Temple's inequality by Wick ordering in two dimensions

(a) A particle in two dimensions has H = −∇² + V with V = 2x⁴ + x²y²/2 + 4x² + y² (ħ²/2m = 1). E₀ is its lowest energy. Enclose E₀ from the mean and variance of H in a Gaussian.
(b) As in (a), with V = 2x⁴ + x²y² + 4x² + y².

Bounds are rounded outwards (lower ones down, upper ones up), and energy variances are rounded up. Gaps and percentages come from the rounded numbers as printed.

(a) The ground state is unchanged by every reversal of coordinates that keeps V; let E₁ be the next such level. With V₀ = 4x² + y²,
  V − V₀ = 2x⁴ + x²y²/2
V₀'s first such excited state is the one that grows as y² times its Gaussian, at 2 + 1 + 2 + 2 = 7, so E₁ ≥ 7 = ρ. If E₁ ≥ ρ, then (H − E₀)(H − ρ) ≥ 0, so a state of mean energy η < ρ and variance σ² gives Temple's bounds η − σ²/(ρ − η) ≤ E₀ ≤ η.

If a Gaussian φ² gives x the variance α, the Wick powers :x²: = x² − α, :x³: = x³ − 3αx and :x⁴: = x⁴ − 6αx² + 3α² are orthogonal, with ⟨(:xⁿ:)²⟩ = n!αⁿ. Mixed powers are their products. In them, the constant term of Hφ/φ is η and the rest gives σ².

Take φ = e^(−3x²/2 − y²/2), with variances (1/6, 1/2). Then
  Hφ/φ = 2x⁴ + x²y²/2 − 5x² + 4
    = 2:x⁴: + (1/2):x²y²: − (11/4):x²: + (1/12):y²: + 27/8
  σ² = 2²(1/54) + (1/2)²(1/36) + (11/4)²(1/18) + (1/12)²(1/2) ≤ 0.505
with 83% of that from :x²:. So η = 27/8 and E₀ ≥ 27/8 − 0.505/(7 − 27/8) = 18767/5800 > 3.235.

Take φ = e^(−4x²/3 − y²/2), with variances (3/16, 1/2). Then
  Hφ/φ = 2x⁴ + x²y²/2 − 28x²/9 + 11/3
    = 2:x⁴: + (1/2):x²y²: − (11/18):x²: + (3/32):y²: + 1283/384
  σ² = 2²(243/8192) + (1/2)²(9/256) + (11/18)²(9/128) + (3/32)²(1/2) ≤ 0.159
with 75% of that from :x⁴:. So η = 1283/384 and E₀ ≥ 1283/384 − 0.159/(7 − 1283/384) > 3.297.

So 3.297 ≤ E₀ ≤ 3.342, a gap of 1.4% of the zero-point energy. Numerically (uncertified) E₀ ≈ 3.3317. On the same scale the lower bounds 3.235 and 3.297 miss it by 2.9% and 1.0%, and the upper bounds 3.375 and 3.342 by 1.3% and 0.31%.

(b) With V₀ = 4x² + y²,
  V − V₀ = 2x⁴ + x²y²
V₀'s first such excited state is the one that grows as y² times its Gaussian, at 2 + 1 + 2 + 2 = 7, so E₁ ≥ 7 = ρ.

Take φ = e^(−3x²/2 − y²/2), with variances (1/6, 1/2). Then
  Hφ/φ = 2x⁴ + x²y² − 5x² + 4
    = 2:x⁴: + :x²y²: − (5/2):x²: + (1/6):y²: + 41/12
  σ² = 2²(1/54) + (1/36) + (5/2)²(1/18) + (1/6)²(1/2) ≤ 0.463
with 75% of that from :x²:. So η = 41/12 and E₀ ≥ 41/12 − 0.463/(7 − 41/12) > 3.287.

Take φ = e^(−4x²/3 − y²/2), with variances (3/16, 1/2). Then
  Hφ/φ = 2x⁴ + x²y² − 28x²/9 + 11/3
    = 2:x⁴: + :x²y²: − (13/36):x²: + (3/16):y²: + 1301/384
  σ² = 2²(243/8192) + (9/256) + (13/36)²(9/128) + (3/16)²(1/2) ≤ 0.181
with 66% of that from :x⁴:. So η = 1301/384 and E₀ ≥ 1301/384 − 0.181/(7 − 1301/384) > 3.337.

So 3.337 ≤ E₀ ≤ 3.389, a gap of 1.5% of the zero-point energy. Numerically (uncertified) E₀ ≈ 3.3760. On the same scale the lower bounds 3.287 and 3.337 miss it by 2.6% and 1.2%, and the upper bounds 3.417 and 3.389 by 1.2% and 0.39%.